Seven quantum particles joined as a network of 13 bonds: bounds from springs

Seven distinguishable particles of mass 1, except that numbers 2 and 3 have mass 2, move in the three-dimensional continuum at zero total momentum. They are bonded along 14, 25, 26, 27, 35, 36, 37, 45, 46, 47, 56, 57, 67, and H = Σpᵢ²/2mᵢ + Σ_bonds v(r), with ħ = 1. Bound the ground-state energy E for v = √r and v = r.

Bounds are rounded outwards (lower ones down, upper ones up), and the constants in their formulas in the safe direction. Percentages come from the printed numbers.

If the kinetic energy is at least Σap², with each p conjugate to its bond, then E is at least the sum of the lowest levels e(a) of ap² + v. The naive split divides each particle's 1/2m equally among its bonds. Any springs kr²/2 on the bonds give a split that wastes nothing: if their ground state has ⟨r²⟩ = (3/2)D on a bond, then a = kD²/2 and p = Σₗ⟨rₗ·r⟩pₗ/⟨r²⟩ (optimized Hall–Post). In the tables D, a and e are rounded down in turn, and sums count each bond of a row. For k = 1 the normal modes' z = ω² solve (2z − 3)(z − 3)(z − 6)²(2z² − 13z + 9) = 0, and are 0.788, 1.50, 3, 5.71, 6, 6, so Σω = ΣD ≈ 11.13.
bonds | naive a | D | a
14 | 1/2 + 1/8 = 5/8 | 1.299803 | 0.844743
25, 26, 27, 35, 36, 37 | 1/12 + 1/10 = 11/60 | 0.780971 | 0.304957
45, 46, 47 | 1/8 + 1/10 = 9/40 | 0.899416 | 0.404474
56, 57, 67 | 1/10 + 1/10 = 1/5 | 0.816496 | 0.333332

For v = √r, scaling gives e(a) ≥ 1.83339 a^(1/5). The best springs obey k ∝ 1/D^(3/4), solved by iteration (0.06 s) and rounded.
bond | naive e | e at k = 1 | tuned k | D | a | e
14 | 1.668 | 1.77255 | 0.56 | 1.70632 | 0.81522 | 1.75998
25 (×6) | 1.305 | 1.44578 | 1 | 0.78777 | 0.31029 | 1.45080
45 (×3) | 1.360 | 1.52979 | 0.86 | 0.96045 | 0.39665 | 1.52382
56 (×3) | 1.328 | 1.47173 | 0.96 | 0.83478 | 0.33449 | 1.47275
Summing over bonds gives E ≥ 17.562 (naive), 19.45179 (k = 1) and 19.45449 (tuned k). Parabolas α + 0.27 kr²/2 that touch v lie above it, so envelope theory gives Σα + (3/2)Σω ≤ 12.350 + 15.847 × √0.27, and E ≤ 20.585. A Gaussian with variances sD has ⟨H⟩ ≤ 3.9617/s + 15.580 s^(1/4), so E ≤ 19.542 at s = 1.01. Write it as exp(−ρ²/4s). Any function of this hyperradius ρ sees at most −0.88038∇² + 7.6439 √ρ in 18 dimensions, the operator that reproduces those terms, so E ≤ 19.524.
Thus 19.45449 ≤ E ≤ 19.524. Relative to the best upper bound, the three splits fall short by 10%, 0.37% and 0.36%, and the envelope misses by 5.4%. Tuning the springs closes 4% of the gap left at k = 1.

For v = r, scaling gives e(a) ≥ 2.3381 a^(1/3). The best springs obey k ∝ 1/√D, solved by iteration (0.06 s) and rounded.
bond | naive e | e at k = 1 | tuned k | D | a | e
14 | 1.999 | 2.21023 | 0.72 | 1.516577 | 0.828002 | 2.19553
25 (×6) | 1.328 | 1.57377 | 1 | 0.785315 | 0.308359 | 1.57960
45 (×3) | 1.422 | 1.72912 | 0.92 | 0.933430 | 0.400794 | 1.72386
56 (×3) | 1.367 | 1.62114 | 0.97 | 0.828315 | 0.332761 | 1.62021
Summing over bonds gives E ≥ 18.334 (naive), 21.70363 (k = 1) and 21.70534 (tuned k). Parabolas α + 0.897 kr²/2 that touch v lie above it, so envelope theory gives Σα + (3/2)Σω ≤ 7.661 + 16.186 × √0.897, and E ≤ 22.991. A Gaussian with variances sD has ⟨H⟩ ≤ 4.0465/s + 19.433 √s, so E ≤ 21.769 at s = 0.558. Functions of its hyperradius see at most −0.89923∇² + 4.6445 ρ in 18 dimensions, so E ≤ 21.755.
Thus 21.70534 ≤ E ≤ 21.755. Relative to the best upper bound, the three splits fall short by 16%, 0.24% and 0.23%, and the envelope misses by 5.7%. Tuning the springs closes 3% of the gap left at k = 1.